Ising model on the 1/5-depleted square lattice, with J₁, J₁′, J₂ and J₂′

The infinite 1/5-depleted square lattice consists of the integer points (x, y) with x + 2y not divisible by 5, with metric R² = x² + y². Each site has a spin σ = ±1, and H = Σ J σᵢσⱼ, counting each pair once, with couplings labelled by symmetry class.

class | R² | example | pairs per site
1 | 1 | (1,0) to (2,0) | 1
1′ | 1 | (0,1) to (1,1) | 1/2
2 | 2 | (1,0) to (0,1), ends share no class-1 neighbours | 1
2′ | 2 | (1,0) to (2,1), ends share 2 class-1 neighbours | 1/2

Bound the ground-state energy per site, E₀, for (J₁, J₁′, J₂, J₂′) = (5, −1, −1, 1), (−4, −1, 2, 2), (3, 3, 2, 2), (3, 1, 1, 1) and (20, 21, 3, 20).

With spatial averages C = ⟨σᵢσⱼ⟩, the energy per site is E = J₁C₁ + (1/2)J₁′C₁′ + J₂C₂ + (1/2)J₂′C₂′. An inequality that holds in every state of a small cluster can be averaged over all the cluster's symmetry images. That makes it a linear constraint on these moments in any configuration, periodic or not. Below, a, b, c, … are the values on a cluster's sites, in order, and brackets give the classes of their pairs. Each step adds a constraint that the last optimum violates, and minimizes E again. The steps were picked from a wider search, with the final certificate known.

For (5, −1, −1, 1), E = 5C₁ − (1/2)C₁′ − C₂ + (1/2)C₂′. Term by term, E ≥ −7 at the moments (C₁, C₁′, C₂, C₂′) = (−1, 1, 1, −1).
On the right triangle a (1,0), b (0,1), c (1,1) [ac in class 1; bc in 1′; ab in 2], ⟨(a−b+c)²⟩ = 3 + 2C₁ − 2C₁′ − 2C₂ ≥ 1, as the sum is odd, so L₁ = 1 + C₁ − C₁′ − C₂ ≥ 0. It was −2 at the last optimum; now linear programming gives E ≥ −6 at (−1, −1, 1, −1).
On the right triangle a (1,0), b (2,0), c (1,1) [ab, ac in 1; bc in 2′], (a+b+c)² ≥ 1 gives L₂ = 1 + 2C₁ + C₂′ ≥ 0. It was −2; now E ≥ −5 at (−1, −1, 1, 1).
The certificate is E + 5 = (1/2)L₁ + (1/2)L₂ + (7/2)(1 + C₁) + (1/2)(1 − C₂), in which no term is negative. From above, a search of periodic cells suggests σ = −1 only where x + y ≡ 0 mod 2 (8-site cell). Per cell 8 of 8, 4 of 4, 0 of 8 and 0 of 4 pairs are antiparallel, which matches the optimum, so E₀ = −5.
Relative to the ordering energy (a uniformly random configuration’s energy minus this one’s), 5, the gap went 40%, 20%, 0, and dropping one constraint reopens it to 20% (L₁) or 20% (L₂). For general couplings the multipliers are −J₁′/2 on L₁, J₂′/2 on L₂, (2J₁ + J₁′ − 2J₂′)/2 on (1 + C₁) and (J₁′ − 2J₂)/2 on (1 − C₂). Varying J₁′ alone, the proof holds for −2 ≤ J₁′ ≤ 0. Below −2 the structure is beaten by σ = −1 only where 2x − y ≡ 1, 4 mod 5 (4-site cell), with moments (−1, 1, −1, 1).

For (−4, −1, 2, 2), E = −4C₁ − (1/2)C₁′ + 2C₂ + C₂′. With L₁ and L₂, E ≥ −15/2 at (1, 1, −1, −1).
On the sites of L₂, (b+c−a)² ≥ 1 gives L₃ = 1 − 2C₁ + C₂′ ≥ 0. It was −2; now E ≥ −11/2 at (1, 1, −1, 1).
On the sites of L₁, (a+b−c)² ≥ 1 gives L₄ = 1 − C₁ − C₁′ + C₂ ≥ 0. It was −2; now E ≥ −9/2 at (1, −1, −1, 1).
The certificate is E + 9/2 = L₃ + (1/2)L₄ + (3/2)(1 − C₁) + (3/2)(1 + C₂). Take σ = −1 only where 3x + y ≡ 1, 2, 8, 9 mod 10 (8-site cell). Per cell 0 of 8, 4 of 4, 8 of 8 and 0 of 4 pairs are antiparallel, which matches the optimum, so E₀ = −9/2.
Relative to the ordering energy, 9/2, the gap went 67%, 22%, 0, and dropping one constraint reopens it to 44% (L₃) or 22% (L₄). As C₁′ = −1 − L₄ + (1 − C₁) + (1 + C₂), and C₁′ ≥ −1 always, any configuration within ε of E₀ has −1 ≤ C₁′ ≤ −1 + (2/3)ε.

For (3, 3, 2, 2), E = 3C₁ + (3/2)C₁′ + 2C₂ + C₂′. With L₁ to L₄, E ≥ −11/2 at (−1, −1, −1, 1).
On the sites of L₁, (a+b+c)² ≥ 1 gives L₅ = 1 + C₁ + C₁′ + C₂ ≥ 0. It was −2; now E ≥ −3 at (0, 0, −1, −1).
The certificate is E + 3 = (3/4)L₂ + (3/2)L₅ + (1/2)(1 + C₂) + (1/4)(1 + C₂′). Take σ = −1 only where y ≡ 0 mod 2 (8-site cell). Per cell 4 of 8, 2 of 4, 8 of 8 and 4 of 4 pairs are antiparallel, which matches the optimum, so E₀ = −3.
Relative to the ordering energy, 3, the gap went 83%, 0, and dropping one constraint reopens it to 50% (L₂) or 83% (L₅). For general couplings the multipliers are (2J₁ − J₁′)/4 on L₂, J₁′/2 on L₅, (2J₂ − J₁′)/2 on (1 + C₂) and (J₁′ + 2J₂′ − 2J₁)/4 on (1 + C₂′). Varying J₁′ alone, the proof holds for 2 ≤ J₁′ ≤ 4. Below 2 the structure is beaten by σ = −1 only where 2x − y ≡ 1, 4 mod 5 (4-site cell), with moments (−1, 1, −1, 1). Above 4 it is beaten by σ = −1 only where 2x − y ≡ 2, 4 mod 5 (4-site cell), with moments (0, −1, 0, −1).

For (3, 1, 1, 1), E = 3C₁ + (1/2)C₁′ + C₂ + (1/2)C₂′. With L₁ to L₅, E ≥ −3 at (−1, 1, −1, 1).
The certificate is E + 3 = (1/2)L₂ + (1/2)L₅ + (3/2)(1 + C₁) + (1/2)(1 + C₂). Take σ = −1 only where 2x − y ≡ 1, 4 mod 5 (4-site cell). Per cell 4 of 4, 0 of 2, 4 of 4 and 0 of 2 pairs are antiparallel, which matches the optimum, so E₀ = −3.
Relative to the ordering energy, 3, dropping one constraint reopens the gap to 33% (L₂) or 33% (L₅). As C₂′ = 1 + L₂ − 2(1 + C₁), and C₂′ ≤ 1 always, any configuration within ε of E₀ has 1 − (4/3)ε ≤ C₂′ ≤ 1.

For (20, 21, 3, 20), E = 20C₁ + (21/2)C₁′ + 3C₂ + 10C₂′. With L₁ to L₅, E ≥ −41/2 at (0, −1, 0, −1).
The certificate is E + 41/2 = (17/2)L₂ + 3L₅ + (15/2)(1 + C₁′) + (3/2)(1 + C₂′). Take σ = −1 only where 2x − y ≡ 2, 4 mod 5 (4-site cell). Per cell 2 of 4, 2 of 2, 2 of 4 and 2 of 2 pairs are antiparallel, which matches the optimum, so E₀ = −41/2.
Relative to the ordering energy, 41/2, dropping one constraint reopens the gap to 83% (L₂) or 15% (L₅). For general couplings the multipliers are (J₁ − J₂)/2 on L₂, J₂ on L₅, (J₁′ − 2J₂)/2 on (1 + C₁′) and (J₂ + J₂′ − J₁)/2 on (1 + C₂′). Varying J₁′ alone, the proof holds for J₁′ ≥ 6. Below 6 the structure is beaten by σ = −1 only where y ≡ 0 mod 2 (8-site cell), with moments (0, 0, −1, −1).

The searches whose results were kept took under 0.01 s, with candidate clusters and inequalities already listed.